Gap of a frustration-free condensate with 3 modes

N bosons with annihilators a, b, c have the Hamiltonian H/N, where H = B₁†B₁ + B₂†B₂ + B₃†B₃ and
B₁ = 2ab − ac
B₂ = 2b² − bc
B₃ = 4b² − c²
Bound the least nonzero level Δ as N → ∞.

All bounds are rounded outwards (lower ones down, upper ones up).

H is a sum of positive terms hᵢⱼ, one for each pair of particles. On monomials in the creation operators it acts by differentiation, and is an integer matrix. It conserves n(b) + n(c). Two particles: H = [[4,−2], [−2,1]] on ab,ac; H = [[40,−2,−8], [−4,1,0], [−8,0,2]] on b²,bc,c²; and H = 0 on any other pair. So a pair term has norm at most 41.804.

Upper bounds. A condensate φ on which every B vanishes has zero energy. Move one boson to an eigenvector of the weighted sum of ∇B∇Bᵀ/|φ|². That state is an eigenstate of H/N up to an error of order 1/√N, so each nonzero eigenvalue x is at least Δ. A search for condensates with low x gave these examples. By amplitudes a:b:c,
1:0:0 has [[0,0,0], [0,4,−2], [0,−2,1]], x²(x − 5) = 0, so Δ ≤ 5.
0:1:2 has [[0,0,0], [0,68,−34], [0,−34,17]]/5, x²(x − 17) = 0, so Δ ≤ 17.
6:1:2 has [[0,0,0], [0,212,−106], [0,−106,53]]/41, x²(41x − 265) = 0, so Δ ≤ 265/41.
1:1:2 has [[0,0,0], [0,12,−6], [0,−6,3]], x²(x − 15) = 0, so Δ ≤ 15.
1:2:4 has [[0,0,0], [0,92,−46], [0,−46,23]]/7, x²(7x − 115) = 0, so Δ ≤ 115/7.

Lower bounds. H² sums products of pair terms that coincide (≥ 0), share one particle (T) or are disjoint (R ≥ 0). If T + tR ≥ κH for n particles and some fixed t, averaging over the n-subsets of N particles gives T + tR(n − 3)/(N − 3) ≥ κH(N − 2)/(n − 2). For large N the left side is at most H², so Δ ≥ κ/(n − 2). For n = 3, κ is the least generalized eigenvalue away from the zero mode. On the classes of connected states on which H acts:
a²b,a²c: H = [[8,−4], [−4,2]], T = [[40,−20], [−20,10]], κ = 5
ab²,abc,ac²: H = [[48,−4,−8], [−8,6,−4], [−8,−2,4]], T = [[688,−108,−64], [−216,42,12], [−64,6,10]], 4κ² − 69κ + 87 = 0, κ = (69 − √3369)/8
b³,b²c,bc²,c³: H = [[120,−4,−8,0], [−12,42,−4,−24], [−24,−4,4,0], [0,−8,0,6]], T = [[9624,−452,−640,96], [−1356,330,44,−144], [−1920,44,138,0], [96,−48,0,24]], 6κ³ − 531κ² + 3969κ − 3860 = 0, κ = 1.146
So Δ ≥ 1.14.
For n = 4, t = 1, κ is the least generalized eigenvalue away from the zero mode. On the classes of connected states on which H acts:
a³b,a³c: H = [[12,−6], [−6,3]], T + R = [[120,−60], [−60,30]], κ = 10
a²b²,a²bc,a²c²: H = [[56,−6,−8], [−12,11,−8], [−8,−4,6]], T + R = [[1520,−268,−112], [−536,166,−32], [−112,−16,44]], 17κ² − 612κ + 3396 = 0, κ = 6.854
ab³,ab²c,abc²,ac³: H = [[132,−6,−8,0], [−18,51,−8,−24], [−24,−8,10,−6], [0,−8,−2,9]], T + R = [[12648,−860,−752,192], [−2580,1230,−144,−384], [−2256,−144,252,12], [192,−128,4,66]], 119κ³ − 14726κ² + 326468κ − 1180968 = 0, κ = 4.496
b⁴,b³c,b²c²,bc³,c⁴: H = [[240,−6,−8,0,0], [−24,123,−8,−24,0], [−48,−12,46,−6,−48], [0,−24,−4,9,0], [0,0,−8,0,12]], T + R = [[48096,−1836,−1904,192,384], [−7344,10902,−768,−2112,384], [−11424,−1152,1228,108,−768], [768,−2112,72,450,0], [384,96,−128,0,120]], κ = 3.541
So Δ ≥ 1.77.

Lower bounds on Δ as n grows. Knabe's version uses only the n-particle gap ε and the pair term's norm, and the other columns are κ/(n − 2):
n | largest matrix | gap ε of H ≥ | Knabe (ε − 41.804)/(n − 2) | t = 0 | t = 1 | t = 100 | seconds
3 | 4 | 3.156 | none | 1.14 | 1.14 | 1.14 | 0.03
4 | 5 | 5.977 | none | 1.25 | 1.77 | 5 | 0.04
5 | 6 | 9.717 | none | 1.33 | 2.36 | 5 | 0.05
7 | 8 | 20.06 | none | 1.47 | 3.49 | 5 | 0.07
10 | 11 | 42.84 | 0.1295 | 1.60 | 5 | 5 | 0.09
15 | 16 | 70 | 2.16 | 1.72 | 5 | 5 | 0.1
25 | 26 | 120 | 3.39 | 1.82 | 5 | 5 | 0.3

So Δ = 5 exactly. A worst state (uncertified) at n = 25, t = 100 has mean composition 96:3:1%, against 100:0:0% for the best condensate above.